20 spin-polarized electrons on Haldane's sphere at 2l = 30 with Coulomb repulsion

N = 20 spin-polarized electrons share the 31 orbitals of one Landau level on a sphere, a finite shell with l = 15. That is the value 2l = (3/2) N of the conjugate Laughlin ν = 2/3 state. With n_m the number of pairs of angular momentum 2l − m (m odd), and Haldane's pseudopotentials V_m as coefficients,
H = 0.4606 n₁ + 0.2928 n₃ + 0.2346 n₅ + 0.2034 n₇ + 0.1835 n₉ + 0.1697 n₁₁ + 0.1595 n₁₃ + 0.1519 n₁₅ + 0.146 n₁₇ + 0.1415 n₁₉ + 0.1379 n₂₁ + 0.1353 n₂₃ + 0.1333 n₂₅ + 0.1321 n₂₇ + 0.1314 n₂₉.
These are the rounded values for 1/r (in units of e²/εℓ) in the n = 0 Landau level, with r the chord in magnetic lengths ℓ and radius √15. There is no neutralizing background. Bound the ground-state energy E.

Bounds are rounded outwards (lower ones down, upper ones up), and the certificate's constant down. Gaps come from the printed numbers, and the shares of the excess are rounded to sum to 100%.

The 15 numbers n_m ≥ 0 sum to 190. Spread evenly over the pair states they give 42.591, the mean energy of all 8.5×10⁷ states. The occupations 0111111000001111111110000111110 of the L_z orbitals give E ≤ 41.639. An unrestricted determinant (0.2 s) gives E ≤ 41.444. Gaps to the best upper bound are given as shares of the 1.147 gained below that mean.

Minimizing ⟨H⟩ over mean n_m, under conditions that every state obeys, bounds E from below. The rank-k density multipole has the square G_k = 20 + 2 Σ R_k(m) n_m ≥ 0, where the 6j symbol in R_k(m) = 31(−1)^m{15 15 30−m; 15 15 k} makes it a polynomial in x = (30 − m)(31 − m)/480 − 1: R₁ = x, R₂ = (480 x² + x − 160)/319. The eleven holes form h_m = n_m − (9/31) w_m ≥ 0 pairs in a channel of w_m states, so n₁ ≥ 531/31, n₃ ≥ 495/31, n₅ ≥ 459/31 and so on.
With G₁ alone, the minimum 34.632 has n₉ ≈ 173.17 and n₁₁ = 690/41, where R₁ ≈ −0.038, −0.208 and G₁ = 0. Dually, with rounded multipliers, every V_m ≥ 0.1865 + 0.0808 R₁, and Σ R_k n_m ≥ −10, so E ≥ 190·0.1865 − 10·0.0808 ≥ 34.627.
With G₁ and G₂ alone, the minimum 37.551 has n₅ ≈ 72.09, n₇ ≈ 71.47 and n₂₉ = 418/9, where R₂ ≈ −0.312, −0.467, 0.988 and G₁ = G₂ = 0. Dually, again with rounded multipliers, every V_m ≥ 0.2062 + 0.1191 R₁ + 0.0443 R₂, so E ≥ 190·0.2062 − 10·0.1634 ≥ 37.544.
With G₁, …, G₃ alone, the minimum 39.343 has n₃ ≈ 47.34, n₅ ≈ 52.38, n₁₅ ≈ 2.29 and n₁₇ ≈ 87.99, where R₃ ≈ −0.388, −0.426, 0.440, 0.337 and G₁ = G₂ = G₃ = 0.
With G₁, …, G₄ alone, the minimum 39.905 has n₁ ≈ 0.728, n₃ ≈ 73.77, n₁₁ ≈ 12.59, n₁₃ ≈ 82.26 and n₂₉ ≈ 20.65, where R₄ ≈ −0.174, −0.403, 0.230, −0.034, 0.958 and G₁ = G₂ = G₃ = G₄ = 0.
Each row gives the bound, and the multipole that its minimum violates most, both from unrounded n_m.
conditions | E ≥ | gap | worst multipole | time
G_k, k ≤ 1 | 34.632 | 594% | G₂ = −168 | <1 ms
G_k, k ≤ 2 | 37.551 | 339% | G₃ = −164 | <1 ms
G_k, k ≤ 3 | 39.343 | 183% | G₄ = −98 | 1 ms
G_k, k ≤ 4 | 39.905 | 134% | G₅ = −99 | 2 ms
G_k, k ≤ 5 | 40.552 | 78% | G₂₂ = −36 | 2 ms
G_k, k ≤ 6 | 40.631 | 71% | G₂₂ = −30 | 3 ms
G_k, k ≤ 8 | 40.631 | 71% | G₂₂ = −30 | 4 ms
G_k, k ≤ 10 | 40.641 | 70% | G₁₁ = −43 | 6 ms
G_k, k ≤ 12 | 40.675 | 67% | G₁₃ = −39 | 8 ms
G_k, k ≤ 16 | 40.762 | 59% | G₁₉ = −6.2 | 10 ms
G_k, k ≤ 20 | 40.764 | 59% | G₂₄ = −4.6 | 20 ms
G_k, k ≤ 28 | 40.765 | 59% | all ≥ 0 | 20 ms
all G_k, holes | 41.049 | 34% | all ≥ 0 | 40 ms
Onsager's choice, subtracting the potential's own multipole expansion, gives 38.838 (gap 227%).

A rounded certificate for the full linear program subtracts
0.0743 G₁ + 0.04066 G₂ + 0.01658 G₃ + 0.00381 G₄ + 0.00001 G₇ + 0.00039 G₁₄ + 0.00115 G₁₅ + 0.00186 G₁₆ + 0.00123 G₁₇ + 0.0724 h₁ + 0.00064 h₉ + 0.00105 h₁₁ + 0.00038 h₂₁ + 0.00032 h₂₅
from H, leaving the constant −1.536662 and pair energies ≥ 0.224114. So E ≥ 190·0.224114 − 1.536662 ≥ 41.044. The best trial state's excess of 0.400 over that sits, by unrounded values, in h₁ (36%), G₂ (20%), G₃ (15%), G₁ (13%) and G₄ (6%), with the other 10% in smaller terms. The unrounded certificate, which isn't printed, proves the stronger 41.049.

For cubic O, O†O + OO† has no three-body part, so it constrains the n_m too. Its positivity for O = a†a†a† (T1: 41 blocks up to 5×5, 50 ms) gives 41.050 (gap 34%). Adding O = a†a†a (T2: 45 blocks up to 15×15, 0.1 s) gives 41.123 (gap 28%). In all, 41.123 ≤ E ≤ 41.444, with the lower bound from the run with T2, whose own certificate isn't printed.

The mean n_m for m ≤ 19 at each optimum, and the structure factor from all the unrounded n_m (uncertified):
m | x | spread evenly | linear program | + T1, T2 | best trial
1 | 0.81 | 24.11 | 17.13 | 17.13 | 19.12
3 | 0.58 | 22.47 | 21.26 | 25.77 | 23.90
5 | 0.35 | 20.84 | 35.26 | 24.29 | 23.81
7 | 0.15 | 19.20 | 15.34 | 19.27 | 19.23
9 | −0.04 | 17.57 | 12.48 | 16.17 | 16.08
11 | −0.21 | 15.94 | 11.32 | 15.10 | 15.24
13 | −0.36 | 14.30 | 14.74 | 14.59 | 15.10
15 | −0.50 | 12.67 | 21.92 | 13.53 | 14.08
17 | −0.62 | 11.03 | 12.25 | 11.87 | 11.88
19 | −0.73 | 9.40 | 7.80 | 9.83 | 9.36
G_k/20 for k = 1, …, 12, linear program: 0, 0, 0, 0, 0.75, 1.97, 0, 0.12, 0.44, 0.60, 0.64, 1.10.
+ T1, T2: 0.00, 0.01, 0.05, 0.19, 0.75, 0.93, 0.69, 0.59, 0.53, 0.47, 0.41, 0.35.
Best trial: 0.04, 0.10, 0.18, 0.29, 0.57, 0.90, 0.48, 0.48, 0.49, 0.47, 0.43, 0.39.

Adding ⟨H⟩ ≤ 41.444 and extremizing each quantity proves that every ground state has 17.12 ≤ ⟨n₁⟩ ≤ 20.72, 17.30 ≤ ⟨n₃⟩ ≤ 31.27, 3.00 ≤ ⟨G₆⟩ ≤ 33.00 and G₁ ≤ 4.10. As L(L + 1) = 240 G₁, its angular momentum is L ≤ 30, out of a possible 110.